An interlayer exciton above a metal gate in a magnetic field

The carriers' planes are d = 0.25 apart, and the nearer is 2 from the gate, so v = 1/√(r² + 0.0625) − 1/√(r² + 18.0625). In excitonic units the relative motion in the continuum plane has H = −½∇² + V, with V = −v + 0.005r² for equal masses and zero pseudomomentum in a field B = 0.2. Enclose E, the lowest level with angular momentum m = 1.

Bounds are rounded outwards (lower ones down, upper ones up), and coefficients so as to raise the parabola. Gaps and percentages come from the printed numbers.

On radial functions, with measure r dr, H = −½(d²/dr² + (1/r)d/dr) + 0.5/r² + V. Near 0, v ≈ 64/17, and far out v ≈ 9/r³. Since V ≥ −1/r, the Coulomb level with no nodes, n = 3/2, gives E ≥ −1²/(2·1.5²) = −2/9. V is concave in r², so it lies below the parabola −0.2084 + 0.01358r² that touches at r = 3.5. Its frequency is ω = √0.02716, so E ≤ −0.2084 + 2ω ≤ 0.1213.

The positive function ψ = r (r + 4.8)^(1.248) exp(−0.84r) has
  Hψ/ψ = V − 0.3528 + 0.87/r + 1.43832/(r + 4.8) − 0.154752/(r + 4.8)².
Interval arithmetic shows that this exceeds 0.023 everywhere, so by Barta's theorem E does too.
Some values, each from the unrounded v:
r | r·v | V | parabola | Hψ/ψ
0.08 | 0.286 | −3.57 | −0.208 | 7.24
0.3 | 0.698 | −2.33 | −0.207 | 0.498
0.7 | 0.779 | −1.11 | −0.202 | 0.0357
1 | 0.741 | −0.736 | −0.195 | 0.0245
2 | 0.566 | −0.263 | −0.154 | 0.0271
3 | 0.420 | −0.0950 | −0.0862 | 0.0241
4 | 0.313 | 0.00183 | 0.00888 | 0.0280
7 | 0.145 | 0.224 | 0.457 | 0.117
10 | 0.0794 | 0.492 | 1.15 | 0.323

Temple's E ≥ ⟨H⟩ − variance/(ρ − ⟨H⟩) needs a floor ρ under all but one level of m = 1. Counting nodes in a staircase below V gives ρ = 0.277. The trial φ = r (1 + r)exp(−r) has Hφ = r (2 − 0.5r)exp(−r) + Vφ, so ⟨H⟩ ≈ 0.2500 − 0.2605 + 0.0438 = 0.0333, the first term being kinetic, with variance 0.00357. Subtracting 0.00357/0.244 gives E ≥ 0.018.

Lehmann's and Ritz's bounds from r (1 + αr)exp(−αr), with a geometric sequence of α chosen afresh in each row. The moments (uncertified) are Ritz's, and the variance is that of the mixture with the highest Temple bound. Gaps are relative to the last ⟨v⟩.
functions | first α | ratio | ⟨r⟩ | ⟨v⟩ | variance | lower | upper | gap/⟨v⟩ | seconds, given the α
1 | 1 | – | 2.70 | 0.260 | 0.0036 | 0.018 | 0.034 | 0.063 | 0.01
2 | 1 | 3 | 2.67 | 0.270 | 4.1e-4 | 0.0310 | 0.0327 | 0.0067 | 0.01
3 | 1 | 1.5 | 2.79 | 0.255 | 1.3e-4 | 0.03142 | 0.03180 | 0.0015 | 0.01
5 | 0.6 | 1.5 | 2.80 | 0.253 | 3.4e-5 | 0.03158 | 0.03170 | 4.7e-4 | 0.02
8 | 0.7 | 1.2 | 2.80 | 0.253 | 2.3e-6 | 0.0316644 | 0.0316740 | 3.8e-5 | 0.03
12 | 1 | 1.2 | 2.80 | 0.253 | 1.8e-7 | 0.03167342 | 0.03167379 | 1.5e-6 | 0.04
17 | 0.5 | 1.2 | 2.80 | 0.253 | 2.7e-9 | 0.031673748 | 0.031673759 | 4.3e-8 | 0.06

So 0.031673748 ≤ E ≤ 0.031673759. Half of the variance comes from r < 0.47 with one function, and from r < 8.2 with 17. Relative to ⟨v⟩, the earlier lower bounds fall short of the best upper one by 100% (Coulomb) and 3.4% (Barta).

Varying d:
d | parabola | lower | upper
0.0875 | 0.1249 | 0.02961 | 0.02962
0.175 | 0.1228 | 0.03013 | 0.03014
0.25 | 0.1213 | 0.03167 | 0.03168
0.35 | 0.1194 | 0.03466 | 0.03468
0.7 | 0.1152 | 0.04832 | 0.04833